Error bounds on the inverse-distance sum at H in B₂H₄

B₂H₄ has the twofold axis z along its middle bond, and its two ends twisted by τ from the planar (yz) form. It has B–H = 1.21 Å, B–B = 1.64 Å, ∠HBB = 122° and τ = 90°. Ĥ is the Coulomb Hamiltonian of 10 electrons (4 more are frozen) in 8 orbitals: 2a² 2b₁² 1b₂² 1b₃² 3a² of Hartree–Fock (RHF) in cc-pVDZ, and the span of their 3 most occupied MP2 natural virtuals. Its rounded integrals define a finite-basis problem, not the continuum one. Energies are in mEh, with totals counted from E(RHF) = −51.636 Eh. The Fock levels are 2a −741 (68% on B), 2b₁ −627 (52% on H), 1b₂ −489, 1b₃ −489, 3a −437 (78% on B), 2b₂ 360, 2b₃ 360 and 3b₁ 609 (97% on B). Percentages are uncertified weights of orbitals on sets of like atoms and, below, of vectors in excitations i → a of the RHF determinant (only the largest are listed).

ψ is the lowest of 312 ¹A states (in D₂), and A is the inverse-distance sum at H, Σ1/r over the active electrons, with r measured from the H nucleus, averaged over the 4 such atoms (in a₀⁻¹). Operators are projected on these states. Enclose ⟨A⟩ in ψ from the means E, a and standard deviations σ, Δ of Ĥ, A in trial states φ: Ritz vectors in the Hartree–Fock determinant's Krylov spaces. A sharp floor under the second level may be used. Bounds are rounded outwards. Widths are taken from the printed bounds; other table entries, intermediate steps and diagnostics use unrounded values.

As an exception, ratios quoted in the text come from the printed numbers. Bounds on sin θ and the margin after ± are rounded up, and the worst-case cos θ down.

The one-electron matrix of A has the rounded eigenvalues 0.2925, 0.2988 (×2), 0.3162, 0.3816, 0.3825, 0.4387 (×2). Filling the unrounded ones from either end with 5 pairs gives A₋ = 3.175 ≤ A ≤ A₊ = 3.916. Shell by shell, RHF gives 2×0.3384 (2a) + 2×0.3813 (2b₁) + 2×0.3866 (1b₂) + 2×0.3866 (1b₃) + 2×0.3366 (3a) ≈ 3.659. The determinant's Δ² = 2×0.0677² (1b₂ → 2b₂) + 2×0.0677² (1b₃ → 2b₃) + … ≈ 0.135², and its σ² = 197² is 14% 3a² → 3b₁², 11% 1b₂ 1b₃ → 2b₂ 2b₃ and 5.8% 3a² → 2b₂². The second ¹A level (47% 1b₃ → 2b₃), rounded down, is β = 529. A verified Cholesky factorization of Ĥ − β plus a rank-one term proves that only ψ lies below it (this step needs the whole matrix, and is not timed below).

Write ψ = φ cos θ + χ sin θ, with χ ⊥ φ. Any admixture of levels above β adds to the spread of φ's energy, so (Temple, Eckart) tan θ ≤ σ/(β − E), which for Krylov 2 is 52.80/(529 + 25.8): at worst, sin θ = 0.0948 and cos θ = 0.9954. If B ⪰ 0 has mean b in φ, Cauchy–Schwarz gives ⟨B⟩ ≥ ⟨ψ|B|φ⟩²/b ≥ (b cos θ − Δ sin θ)²/b for a positive bracket (Weinhold). Here a = 3.6591 and Δ = 0.1280. For B = A − 3.175 the bracket is 0.4841×0.9954 − 0.1280×0.0948 = 0.4697, so ⟨A⟩ ≥ 3.175 + 0.4697²/0.4841 ≈ 3.630. For B = 3.916 − A the bracket is 0.2569×0.9954 − 0.1280×0.0948 = 0.2436, so ⟨A⟩ ≤ 3.916 − 0.2436²/0.2569 ≈ 3.69. Without Δ, the bound a ± (A₊ − A₋) sin θ = 3.6591 ± 0.0702 is 2.6 times as wide.

The same steps for each trial state, with the milliseconds taken to find it, give:
φ | dimension | ms | E | σ | a | Δ | sin θ ≤ | lower | upper
RHF | 1 | <0.1 | 0.0 | 197 | 3.6591 | 0.135 | 0.349 | 3.516 | 3.771
Krylov 2 | 2 | 0.3 | −25.8 | 52.8 | 3.6591 | 0.128 | 0.0948 | 3.630 | 3.685
Krylov 4 | 4 | 0.5 | −27.4 | 9.78 | 3.6574 | 0.126 | 0.0176 | 3.6528 | 3.6620
Krylov 6 | 6 | 0.8 | −27.5 | 2.95 | 3.6564 | 0.126 | 0.00531 | 3.6550 | 3.6578
Krylov 8 | 8 | 1 | −27.5 | 0.857 | 3.65588 | 0.127 | 0.00155 | 3.65549 | 3.65628
Krylov 12 | 12 | 1 | −27.5 | 0.0301 | 3.655797 | 0.127 | 5.41×10⁻⁵ | 3.655783 | 3.655811

The RHF value, 3.6591218, is first excluded by Krylov 6, and Krylov 12 proves that correlation in this space lowers ⟨A⟩ by 0.003310 to 0.003339 a₀⁻¹. The width at Krylov 12 is 0.84% of 0.00332, the distance from RHF's 3.65912 to the uncertified true 3.65580.

Diagonalization (uncertified) gives E₀ = −27.47 and ⟨A⟩ = 3.6557967, and locates the slack. For some of the trial states, the table compares the bound on sin θ that an exact E₀ would allow with the true value, and then shows what the error χ is made of and how much it changes ⟨A⟩:
φ | E − E₀ | Eckart's √((E − E₀)/(β − E₀)) | true sin θ | χ | unsigned cosine of χ and (A − a)φ | linear term, sin 2θ ⟨χ, Aφ⟩ | ⟨A⟩ − a
Krylov 2 | 1.6 | 0.054 | 0.035 | 69% doubles | 0.37 | −0.0033 | −0.0033
Krylov 4 | 0.059 | 0.011 | 0.0079 | 65% singles | 0.82 | −0.0016 | −0.0016
Krylov 6 | 0.0062 | 0.0034 | 0.0027 | 80% singles | 0.90 | −0.00062 | −0.00063
Krylov 8 | 0.00036 | 0.00080 | 0.00053 | 45% doubles | 0.65 | −8.7×10⁻⁵ | −8.7×10⁻⁵

At Krylov 4, the bound on sin θ is 2.2 times the truth: it allows for an error only 556 above E₀, while the root-mean-square excitation is 1240.

With Krylov 12's sin θ ≤ 5.41×10⁻⁵, other observables are bounded too:
observable | range | RHF | a | Δ | lower | upper
spatial extent, Σr² over the 10 active electrons, about the centre of nuclear charge (in a₀²) | [58.3, 110.1] | 94.2349 | 94.0280 | 7.34 | 94.0271 | 94.0288
electron repulsion, Σ1/r_ij over pairs of the 10 active electrons (in Eh) | [13.24, 18.16] | 13.9571 | 13.92136 | 0.491 | 13.92131 | 13.92142

Varying B–H, with new orbitals, Krylov 12 gives:
B–H | β − E | σ | sin θ ≤ | range | a | Δ | lower | upper
1.10 Å | 575 | 0.0332 | 5.78×10⁻⁵ | [3.344, 4.126] | 3.869567 | 0.132 | 3.869551 | 3.869583
1.21 Å | 556 | 0.0301 | 5.41×10⁻⁵ | [3.175, 3.916] | 3.655797 | 0.127 | 3.655783 | 3.655811
1.60 Å | 458 | 0.0334 | 7.30×10⁻⁵ | [2.681, 3.547] | 3.063722 | 0.140 | 3.063702 | 3.063743

So ⟨A⟩ falls at each step from 1.10 Å to 1.60 Å.